Three-spin clusters in a Heisenberg magnet on a graph of nine sites and ten bonds

Site i has spin sᵢ and spin vector Sᵢ (ħ = 1). Enclose the lowest eigenvalue E₀ of
  (a) H = S₁·S₂ + S₁·S₃ + 3S₂·S₄ + 3S₃·S₄ + 4S₃·S₅ + 4S₄·S₆ + S₅·S₆ + 4S₅·S₇ + S₆·S₈ + 4S₈·S₉, with all spins 1/2
  (b) H = 4S₁·S₂ + S₁·S₃ + 2S₂·S₄ + S₃·S₄ + 4S₃·S₅ + 4S₄·S₆ + 4S₅·S₆ + S₅·S₇ + 4S₆·S₈ + S₈·S₉, with all spins 1/2

Bounds are rounded outwards (lower ones down, upper ones up). Percentages come from the rounded numbers as printed.

(a) Giving each term its own lowest eigenvalue, E₀ ≥ −39/2. On the doublets of three spins ½, the swaps 2Sᵢ·Sⱼ + ½ act as reflections in mirrors 60° apart. So a cluster with couplings u, v, w has the levels −(u + v + w)/4 ± R/2, with R² = u² + v² + w² − uv − uw − vw, and a quartet at (u + v + w)/4. Split H into these parts:
  S₁·S₂ + S₂·S₄ has R² = 1 + 1 − 1 = 1, minimum −1
  S₁·S₃ + S₃·S₅ has R² = 1, minimum −1
  (1/2)S₂·S₄ + (1/2)S₃·S₄ has R² = 1/4 + 1/4 − 1/4 = 1/4, minimum −1/2
  (3/2)S₂·S₄ + (3/2)S₄·S₆ has R² = 9/4 + 9/4 − 9/4 = 9/4, minimum −3/2
  (5/2)S₃·S₄ + (5/2)S₄·S₆ has R² = 25/4 + 25/4 − 25/4 = 25/4, minimum −5/2
  3S₃·S₅ + 3S₅·S₇ has R² = 9 + 9 − 9 = 9, minimum −3
  S₅·S₆ + S₅·S₇ has R² = 1, minimum −1
  S₆·S₈ + 4S₈·S₉ has R² = 1 + 16 − 4 = 13, minimum −5/4 − √13/2
The shared terms add up: 1 + 1/2 + 3/2 = 3 for S₂·S₄; 1 + 3 = 4 for S₃·S₅; 1/2 + 5/2 = 3 for S₃·S₄; 3/2 + 5/2 = 4 for S₄·S₆; 3 + 1 = 4 for S₅·S₇. So E₀ ≥ −47/4 − √13/2 ≥ −13.5528.

For an upper bound, take −3a + 3b + 3c + 2d, where a = (1,3)(4,6)(5,7)(8,9), b = (1,2)(3,4)(5,7)(8,9), c = (1,2)(3,5)(4,6)(8,9), d = (1,6)(2,4)(5,7)(8,9) are products of singlets (↑↓ − ↓↑)/√2, with the free spin up. Between two of them, Sᵢ·Sⱼ is −3/4 or 3/4 times the overlap if their bonds link i to j in an odd or even number of steps, and otherwise 0. So
  ⟨a|H|a⟩ = (3/4)(−1 − 4 − 4 − 4) = −39/4
  ⟨a|b⟩ = −1/4, ⟨a|H|b⟩ = (−3/16)(−1 − 1 − 3 − 3 − 4 − 4 − 4) = 15/4
  ⟨a|c⟩ = −1/4, ⟨a|H|c⟩ = (−3/16)(−1 − 1 − 4 − 4 − 4 − 4) = 27/8
  ⟨a|d⟩ = −1/4, ⟨a|H|d⟩ = (−3/16)(−1 − 1 − 3 − 3 − 4 − 4 − 4) = 15/4
  ⟨b|H|b⟩ = (3/4)(−1 − 3 − 4 − 4) = −9
  ⟨b|c⟩ = 1/4, ⟨b|H|c⟩ = (3/16)(−1 − 3 − 4 − 4 − 1 − 4 − 4) = −63/16
  ⟨b|d⟩ = 1/4, ⟨b|H|d⟩ = (3/16)(−1 − 1 − 3 − 3 − 4 − 4 − 4) = −15/4
  ⟨c|H|c⟩ = (3/4)(−1 − 4 − 4 − 4) = −39/4
  ⟨c|d⟩ = 1/4, ⟨c|H|d⟩ = (3/16)(−1 − 3 − 4 − 4 − 4 − 4) = −15/4
  ⟨d|H|d⟩ = (3/4)(−3 − 4 − 4) = −33/4
and ⟨H⟩ = [9·(−39/4) − 18·(15/4) − 18·(27/8) − 12·(15/4) + 9·(−9) + 18·(−63/16) + 12·(−15/4) + 9·(−39/4) + 12·(−15/4) + 4·(−33/4)]/[9 − 18·(−1/4) − 18·(−1/4) − 12·(−1/4) + 9 + 18·(1/4) + 12·(1/4) + 9 + 12·(1/4) + 4] = −4989/428 ≤ −11.6565.

Hence −13.5528 ≤ E₀ ≤ −11.6565, a gap of 16% of the trial energy's depth below the spectrum's mean (at 0). Numerically (uncertified) E₀ ≈ −12.0367, so the lower bound has 80% of the slack.

(b) Term by term, E₀ ≥ −39/2. Split H into these parts:
  (4/3)S₁·S₂ + S₁·S₃ has R² = 16/9 + 1 − 4/3 = 13/9, minimum −7/12 − √13/6
  (8/3)S₁·S₂ + 2S₂·S₄ has R² = 64/9 + 4 − 16/3 = 52/9, minimum −7/6 − √13/3
  S₃·S₄ + S₄·S₆ has R² = 1, minimum −1
  3S₃·S₅ + 3S₅·S₆ has R² = 9, minimum −3
  S₃·S₅ + S₅·S₇ has R² = 1, minimum −1
  (1/2)S₄·S₆ + (1/2)S₅·S₆ has R² = 1/4, minimum −1/2
  (5/2)S₄·S₆ + (5/2)S₆·S₈ has R² = 25/4, minimum −5/2
  (1/2)S₅·S₆ + (1/2)S₆·S₈ has R² = 1/4, minimum −1/2
  S₆·S₈ + S₈·S₉ has R² = 1, minimum −1
Here 4/3 + 8/3 = 4 for S₁·S₂; 1 + 1/2 + 5/2 = 4 for S₄·S₆; 3 + 1 = 4 for S₃·S₅; 3 + 1/2 + 1/2 = 4 for S₅·S₆; 5/2 + 1/2 + 1 = 4 for S₆·S₈. So E₀ ≥ −45/4 − √13/2 ≥ −13.0528.

For an upper bound, take 5a − 4b + 3c, where a = (1,2)(3,5)(4,6)(8,9), b = (1,2)(3,5)(4,9)(6,8), c = (1,2)(3,4)(5,6)(8,9). So
  ⟨a|H|a⟩ = (3/4)(−4 − 4 − 4 − 1) = −39/4
  ⟨a|b⟩ = −1/2, ⟨a|H|b⟩ = (−3/8)(−4 − 4 − 4 − 4 − 1) = 51/8
  ⟨a|c⟩ = 1/2, ⟨a|H|c⟩ = (3/8)(−4 − 1 − 4 − 4 − 4 − 1) = −27/4
  ⟨b|H|b⟩ = (3/4)(−4 − 4 − 4) = −9
  ⟨b|c⟩ = −1/4, ⟨b|H|c⟩ = (−3/16)(−4 − 1 − 4 − 4 − 4 − 4 − 1) = 33/8
  ⟨c|H|c⟩ = (3/4)(−4 − 1 − 4 − 1) = −15/2
and ⟨H⟩ = [25·(−39/4) − 40·(51/8) + 30·(−27/4) + 16·(−9) − 24·(33/8) + 9·(−15/2)]/[25 − 40·(−1/2) + 30·(1/2) + 16 − 24·(−1/4) + 9] = −4047/364 ≤ −11.1181.

Hence −13.0528 ≤ E₀ ≤ −11.1181, a gap of 17% of the trial energy's depth below the spectrum's mean (at 0). Numerically E₀ ≈ −11.4982, so the lower bound has 80% of the slack.